Ising square pyramid of five spins with a uniform cavity mode

With Pauli matrices X, Y, Z, and no cut-off on the quanta, whose energy is the unit,
H = h + a†a + gV(a + a†), g = 0.4,
h = X₁ + X₂ + X₃ + X₄ + X₅ − 0.5(Z₁Z₂ + Z₁Z₃ + Z₁Z₄ + Z₁Z₅ + Z₂Z₃ + Z₂Z₅ + Z₃Z₄ + Z₄Z₅),
V = Z₁ + Z₂ + Z₃ + Z₄ + Z₅.
Enclose the lowest energy E.

Bounds are rounded outwards (lower ones down, upper ones up). Gaps come from the printed numbers.

h has the lowest level −5.830. With |A|² = A†A, dropping |a + gV|² leaves h − 0.16V² ≥ −8.922, where
V² = 5 + 2(Z₁Z₂ + Z₁Z₃ + Z₁Z₄ + Z₁Z₅ + Z₂Z₃ + Z₂Z₄ + Z₂Z₅ + Z₃Z₄ + Z₃Z₅ + Z₄Z₅).
The bound ignores the commutators
C = [h, V] = −2i(Y₁ + Y₂ + Y₃ + Y₄ + Y₅),
D = [V, C] = −4(X₁ + X₂ + X₃ + X₄ + X₅),
C†C = 20 + 8(Y₁Y₂ + Y₁Y₃ + Y₁Y₄ + Y₁Y₅ + Y₂Y₃ + Y₂Y₄ + Y₂Y₅ + Y₃Y₄ + Y₃Y₅ + Y₄Y₅).

Eigenstates have ⟨[H, Va]⟩ = ⟨(C − V)a − gV²⟩ = 0. Adding cg times this and its adjoint turns the square into |a + g(1 − c)V − gcC|², and leaves h − g²[(1 + c²)V² − c(1 − c)D + c²C†C]. Its lowest level, a lower bound on E for any c, is at least −8.891 at c = 0.03, −8.878 at 0.05, −8.873 at 0.1, −8.908 at 0.15 and −8.984 at 0.2 (near the best of eleven values tried, 20 ms in all). For c = 0.1 the operator is
h − 0.1616V² + 0.0144D − 0.0016C†C = −0.84 + 0.9424(X₁ + X₂ + X₃ + X₄ + X₅) − 0.0128(Y₁Y₂ + Y₁Y₃ + Y₁Y₄ + Y₁Y₅ + Y₂Y₃ + Y₂Y₄ + Y₂Y₅ + Y₃Y₄ + Y₃Y₅ + Y₄Y₅) − 0.8232(Z₁Z₂ + Z₁Z₃ + Z₁Z₄ + Z₁Z₅ + Z₂Z₃ + Z₂Z₅ + Z₃Z₄ + Z₄Z₅) − 0.3232(Z₂Z₄ + Z₃Z₅).

The adiabatic bound works with the coordinate q = (a + a†)/2 instead. The zero-point energy of an oscillator of frequency κ gives a†a ≥ (1 − κ²)q² − (1 − κ)/2, and what is left can be minimized at each q. The lowest level of h + 0.8qV is concave in q, so it lies above its chords, and its slope is at most 4 in size. At q = 0, ±0.4, …, ±2.4 it is at least −5.831, −6.921, −8.316, −9.772, −11.263, −12.776, −14.306. With κ = 0.05 the worst piece is −5.211 − 3.7825q + 0.9975q² − 0.475, at q ≈ 1.896, so E ≥ −9.272. A finer and wider grid gives −9.270 at κ = 0.05, and a coherent state at q = 1.9 gives E ≤ −8.785.

Ritz gives −6.883 with 1 quantum, −7.561 with 2, −8.316 with 4, −8.758 with 8 and −8.7980880 with 16. From below, E ≥ x if every 32×32 pivot Fₙ = h + n − x − (n + 1)g²VFₙ₊₁⁻¹V is positive, where a completed square shows Fₙ ≥ n/2 for large n. With that and Ritz at 34 quanta, E is in [−8.7980922, −8.7980921] (0.1 s). Relative to the shift from h's level (≈ 2.97) the gaps are 4.2% (square), 2.5% (commutator) and 16% (adiabatic).

uncertified means | h | V² | D | C†C
lowest level at c = 0 | −5.39 | 22.09 | 7.84 | 14.08
at c = 0.1 | −5.31 | 22.54 | 7.17 | 15.25
Ritz state, with ⟨a†a⟩ ≈ 3.6 | −5.19 | 22.92 | 6.41 | 19.33

As g varies, with the lower bounds on the left:
g | square | commutator (c) | adiabatic (κ) | E | coherent state
0.1 | −5.984 | −5.969 (0.2) | −6.092 (0.65) | [−5.939, −5.938] | −5.837
0.2 | −6.485 | −6.444 (0.15) | −6.705 (0.3) | [−6.352, −6.351] | −6.282
0.3 | −7.436 | −7.383 (0.1) | −7.730 (0.15) | [−7.284, −7.283] | −7.261
0.4 | −8.922 | −8.873 (0.1) | −9.270 (0.05) | [−8.799, −8.798] | −8.785
0.6 | −13.570 | −13.531 (0.05) | −13.979 (0.05) | [−13.488, −13.487] | −13.478
0.8 | −20.375 | −20.346 (0.03) | −20.813 (0) | [−20.316, −20.315] | −20.311